Mean-field theory and entanglement in the XYZ model on a square

Each site has a spin ½ with Pauli matrices X, Y, Z, and a string is a product of these. Is the lowest energy of a product of single-site states also a lower bound on the lowest eigenvalue E₀?
  (a) H = −X₁X₂ − X₁X₄ − X₂X₃ − X₃X₄ − 2Y₁Y₂ − 2Y₁Y₄ − 2Y₂Y₃ − 2Y₃Y₄ + 2Z₁Z₂ + 2Z₁Z₄ + 2Z₂Z₃ + 2Z₃Z₄
  (b) H = 2X₁X₂ + 3X₁X₄ + 3X₂X₃ − X₃X₄ + 3Y₁Y₂ + 3Y₁Y₄ + 3Y₂Y₃ + 2Y₃Y₄ + 4Z₁Z₂ + Z₁Z₄ + Z₂Z₃ + Z₃Z₄

Bounds are rounded outwards (lower ones down, upper ones up). Percentages come from the rounded numbers as printed.

(a) Such a product, with Bloch vectors (xᵢ, yᵢ, zᵢ), has the energy E = −x₁x₂ − x₁x₄ − x₂x₃ − x₃x₄ − 2y₁y₂ − 2y₁y₄ − 2y₂y₃ − 2y₃y₄ + 2z₁z₂ + 2z₁z₄ + 2z₂z₃ + 2z₃z₄. Each vector has length at most 1, so with one Lagrange multiplier for each site,
  L = 4(x₁² + y₁² + z₁²) + 4(x₂² + y₂² + z₂²) + 4(x₃² + y₃² + z₃²) + 4(x₄² + y₄² + z₄²) ≤ 16,
and completing the squares gives
  2E + L = (2y₁ − y₂ − y₄)² + (−y₂ + 2y₃ − y₄)² + 2(y₂ − y₄)² + (2z₁ + z₂ + z₄)² + (z₂ + 2z₃ + z₄)² + 2(z₂ − z₄)² + (1/4)(4x₁ − x₂ − x₄)² + (1/4)(−x₂ + 4x₃ − x₄)² + (1/14)(7x₂ − x₄)² + (24/7)x₄².
So every product of single-site states, and every mixture of them, has E ≥ −8.

Now allow entanglement, and start from the state with Z₁Z₂ = Z₃Z₄ = −1, Y₁Y₂ = Y₃Y₄ = 1. With c = cos θ and s = sin θ, U = exp(iθG/2) has U†PU = cP + i·sPG if P anticommutes with G. Apply U in turn for
  G = Y₂X₃Z₄, c₁ = 4/5, s₁ = −3/5
  G = Z₂X₃Y₄, c₂ = 21/29, s₂ = 20/29
  G = Z₁Y₂X₃, c₃ = 40/41, s₃ = 9/41
Only products of the fixed strings have nonzero means in the starting state, so ⟨X₁X₂⟩ = ⟨X₃X₄⟩ = c₁c₂ = 84/145, ⟨X₁X₄⟩ = ⟨X₂X₃⟩ = −s₁s₂c₃ + c₁s₃ = 84/145, ⟨Y₁Y₂⟩ = ⟨Y₃Y₄⟩ = c₂c₃ = 840/1189, ⟨Y₁Y₄⟩ = ⟨Y₂Y₃⟩ = −s₁c₃ + c₁s₂s₃ = 840/1189, ⟨Z₁Z₂⟩ = ⟨Z₃Z₄⟩ = −c₁c₃ − s₁s₂s₃ = −20/29, ⟨Z₁Z₄⟩ = ⟨Z₂Z₃⟩ = −s₂ = −20/29. This gives ⟨H⟩ = −84/145 − 84/145 − 84/145 − 84/145 − 2·(840/1189) − 2·(840/1189) − 2·(840/1189) − 2·(840/1189) + 2·(−20/29) + 2·(−20/29) + 2·(−20/29) + 2·(−20/29) ≤ −13.4862. That is 69% deeper than the bound on products. So mean-field theory gives no lower bound, and every ground state is entangled.

On any set of mutually anticommuting strings P, Σ⟨P⟩² ≤ 1, because the operator Σ⟨P⟩P has the mean Σ⟨P⟩² and squares to that same number. These inequalities can be added with weights. The weighted sets
  1 × {X₂X₃, Z₁Z₂}
  2 × {Y₁Y₂, Z₂Z₃}
  1 × {X₁X₂, Y₂Y₃}
  1 × {Y₂Y₃, Z₁Z₂}
  1 × {X₃X₄, Z₁Z₄}
  2 × {Y₁Y₄, Z₃Z₄}
  1 × {X₁X₄, Y₃Y₄}
  1 × {Y₃Y₄, Z₁Z₄}
add up to ⟨X₁X₂⟩² + ⟨X₁X₄⟩² + ⟨X₂X₃⟩² + ⟨X₃X₄⟩² + 2⟨Y₁Y₂⟩² + 2⟨Y₁Y₄⟩² + 2⟨Y₂Y₃⟩² + 2⟨Y₃Y₄⟩² + 2⟨Z₁Z₂⟩² + 2⟨Z₁Z₄⟩² + 2⟨Z₂Z₃⟩² + 2⟨Z₃Z₄⟩² ≤ 10. By Cauchy–Schwarz, with each squared coupling divided by its coefficient in that sum,
  ⟨H⟩² ≤ 10·(1 + 1 + 1 + 1 + 4/2 + 4/2 + 4/2 + 4/2 + 4/2 + 4/2 + 4/2 + 4/2) = 200,
so all states have ⟨H⟩ ≥ −10√2 ≥ −14.1422.

Hence −14.1422 ≤ E₀ ≤ −13.4862, a gap of 4.9% of the trial energy's depth below the spectrum's mean (at 0). Numerically (uncertified) E₀ ≈ −13.4891, so the lower bound has over 99% of the slack.

(b) Here E = 2x₁x₂ + 3x₁x₄ + 3x₂x₃ − x₃x₄ + 3y₁y₂ + 3y₁y₄ + 3y₂y₃ + 2y₃y₄ + 4z₁z₂ + z₁z₄ + z₂z₃ + z₃z₄. With
  L = 6(x₁² + y₁² + z₁²) + 6(x₂² + y₂² + z₂²) + 5(x₃² + y₃² + z₃²) + 5(x₄² + y₄² + z₄²) ≤ 22,
we have
  2E + L = (3/2)(2y₁ + y₂ + y₄)² + (1/2)(3y₂ + 2y₃ − y₄)² + 3(y₃ + y₄)² + (1/5)(3x₂ + 5x₃ − x₄)² + (1/5)(z₂ + 5z₃ + z₄)² + (1/6)(6x₁ + 2x₂ + 3x₄)² + (1/330)(−4x₂ + 33x₄)² + (115/33)x₂² + (1/6)(6z₁ + 4z₂ + z₄)² + (1/705)(47z₂ − 13z₄)² + (413/94)z₄².
So every product of single-site states has E ≥ −11.

Now allow entanglement, and start from the state with X₂X₃ = Y₂Y₃ = X₁X₄ = Y₁Y₄ = −1. Apply U in turn for
  G = X₁Y₃Z₄, c₁ = 15/17, s₁ = −8/17
  G = X₁Z₂Y₄, c₂ = 15/17, s₂ = −8/17
Then ⟨X₁X₂⟩ = ⟨X₃X₄⟩ = −s₁s₂ = −64/289, ⟨X₁X₄⟩ = ⟨X₂X₃⟩ = −c₁c₂ = −225/289, ⟨Y₁Y₂⟩ = ⟨Y₃Y₄⟩ = s₁ = −8/17, ⟨Y₁Y₄⟩ = ⟨Y₂Y₃⟩ = −c₂ = −15/17, ⟨Z₁Z₂⟩ = ⟨Z₃Z₄⟩ = s₂ = −8/17, ⟨Z₁Z₄⟩ = ⟨Z₂Z₃⟩ = −c₁ = −15/17. This gives ⟨H⟩ = 2·(−64/289) + 3·(−225/289) + 3·(−225/289) + 64/289 + 3·(−8/17) + 3·(−15/17) + 3·(−15/17) + 2·(−8/17) + 4·(−8/17) − 15/17 − 15/17 − 8/17 = −4814/289 ≤ −16.6574. That is 51% deeper than the bound on products, so the ground state is entangled.

The weighted sets
  1 × {X₂X₃, Z₁Z₂}
  2 × {X₂X₃, Y₁Y₂}
  1 × {Y₁Y₂, Z₂Z₃}
  1 × {X₁X₂, Y₂Y₃}
  2 × {Y₂Y₃, Z₁Z₂}
  2 × {X₁X₄, Z₁Z₂}
  1 × {X₁X₂, Y₁Y₄}
  1 × {X₃X₄, Y₁Y₄}
  1 × {Y₁Y₄, Z₃Z₄}
  1 × {X₁X₄, Y₃Y₄}
  1 × {Y₃Y₄, Z₁Z₄}
add up to 2⟨X₁X₂⟩² + 3⟨X₁X₄⟩² + 3⟨X₂X₃⟩² + ⟨X₃X₄⟩² + 3⟨Y₁Y₂⟩² + 3⟨Y₁Y₄⟩² + 3⟨Y₂Y₃⟩² + 2⟨Y₃Y₄⟩² + 5⟨Z₁Z₂⟩² + ⟨Z₁Z₄⟩² + ⟨Z₂Z₃⟩² + ⟨Z₃Z₄⟩² ≤ 14. By Cauchy–Schwarz,
  ⟨H⟩² ≤ 14·(4/2 + 9/3 + 9/3 + 1 + 9/3 + 9/3 + 9/3 + 4/2 + 16/5 + 1 + 1 + 1) = 1834/5,
so all states have ⟨H⟩ ≥ −19.1521.

Hence −19.1521 ≤ E₀ ≤ −16.6574, a gap of 15% of the trial energy's depth below the spectrum's mean (at 0). Numerically E₀ ≈ −17.0125, so the lower bound has 86% of the slack.